13 repelling beads joined by 16 springs

Classical beads a to m move in three dimensions. Each of the springs ab, bc, cd, cf, ci, de, di, dl, ef, ei, ej, fg, fi, gh, jk, lm has the energy r²/2, and each of the 78 pairs of beads adds 1/r, r being their distance. Springs can cross. Enclose the lowest energy E₀.

Bounds are rounded outwards (lower ones down, upper ones up), the best c down, and energies in other dimensions up. Gaps come from the printed bounds.

For any w > 0, 1/r ≥ m(w) − wr²/2 with m = (3/2)w^(1/3), and equality at w = 1/r³. Giving each pair a weight w leaves Σ m(w) plus a quadratic form in the positions, with the matrix Ω = L − L(w), where L is the springs' graph Laplacian and L(w) that of the weights. So Ω ⪰ 0 proves E₀ ≥ Σ m(w).

Equal weights. The degrees are 1, 2, 4, 4, 4, 4, 2, 1, 4, 2, 1, 2, 1, and det(λ − L) = λ(λ³ − 7λ² + 12λ − 3)²(λ³ − 9λ² + 18λ − 5)(λ³ − 9λ² + 22λ − 13). Its lowest nonzero root, 0.3004, must cover the eigenvalue 13w of L(w), so w = 0.0231 (rounded down) and E₀ ≥ 33.32.

Paths. There are 16, 18, 20, 14, 8, 2 pairs at graph distances D = 1, 2, 3, 4, 5, 6. Try w = c/D³. By Cauchy–Schwarz a pair's r² is at most D times the sum of r² along a shortest path, so it loads each spring there by c/D², shared equally among such paths. The loads, divided by c, are
bc dl ej fg: 1 + 4/4 + 6/9 + 6/16 + 4/25 + 1/36 = 3.2294
cd cf de ef: 1 + (8/3)/4 + (13/3)/9 + 4/16 + (7/3)/25 + (2/3)/36 = 2.51
ab gh jk lm: 1 + 1/4 + 3/9 + 3/16 + 3/25 + 1/36 = 1.9186
ci di ei fi: 1 + (4/3)/4 + (5/3)/9 + 1/16 + (2/3)/25 + (1/3)/36 = 1.6169
Loads up to 1 keep Ω ⪰ 0, so c ≈ 0.3097. The unrounded c gives m ≈ 1.01480, 0.50740, 0.33827, 0.25370, 0.20296, 0.16913 and E₀ ≥ 37.64. Testing Ω directly allows c = 0.4213, for 41.71.

Free weights. E is convex in the Gram matrix of the beads, so its minimum in 12 dimensions is easy to find, and its unrounded distances give the best w, here rounded down.
pairs | D | r | w | m
ab gh jk lm | 1 | 1.209 | 0.565 | 1.24005
bc dl ej fg | 1 | 1.588 | 0.249 | 0.94368
cd cf de ef | 1 | 1.470 | 0.314 | 1.01953
ci di ei fi | 1 | 1.039 | 0.89 | 1.44285
ac dm ek fh | 2 | 2.798 | 0.0456 | 0.53589
bd bf cg cl dj eg el fj | 2 | 2.826 | 0.0443 | 0.53075
bi gi ij il | 2 | 2.628 | 0.0551 | 0.57079
ce df | 2 | 2.079 | 0.111 | 0.72088
ad af ch cm dk eh em fk | 3 | 3.975 | 0.0159 | 0.37719
ai hi ik im | 3 | 3.837 | 0.0177 | 0.39092
be cj dg fl | 3 | 3.667 | 0.0202 | 0.40852
bg bl gj jl | 3 | 3.716 | 0.0194 | 0.40305
ae ck dh fm | 4 | 4.876 | 0.00862 | 0.30756
ag al bh bm gk hj jm kl | 4 | 4.650 | 0.00994 | 0.32252
bj gl | 4 | 5.255 | 0.00688 | 0.28529
ah am hk km | 5 | 5.426 | 0.00625 | 0.27630
aj bk gm hl | 5 | 6.465 | 0.0037 | 0.23200
ak hm | 6 | 7.674 | 0.00221 | 0.19538
Ω has the diagonal 0.293, 0.953, 1.927, 1.927, 1.927, 1.927, 0.953, 0.293, 0.149, 0.953, 0.293, 0.953, 0.293, and exact elimination finds only the positive pivots 0.293, 0.307, 0.399, 1.19, 1.67, 0.576, 0.474, 0.007, 0.06, 0.291, 0.001, 0.01. So E₀ ≥ 43.331. Weights of 14 digits (0.02 s) give 43.352876, and with the best of 150 descents in 3D,
43.352876 ≤ E₀ ≤ 43.352877.

Relative to the upper bound, the gap is 23% with equal weights, 13% with paths, 3.8% with the best c and under 0.0001% with free weights. The relaxed optimum spans 2 dimensions (numerically), with Σx² = 45.4, 45.4 along its principal axes. In a ground state the form ½ Σ Ω_ij x_i·x_j of the 14-digit weights can't exceed their gap, 1×10⁻⁶. Past its lowest 3, the eigenvalues of that Ω exceed 0.0052, so the squared distances from a plane sum to at most 0.0004. In 1D the best found is 59.625.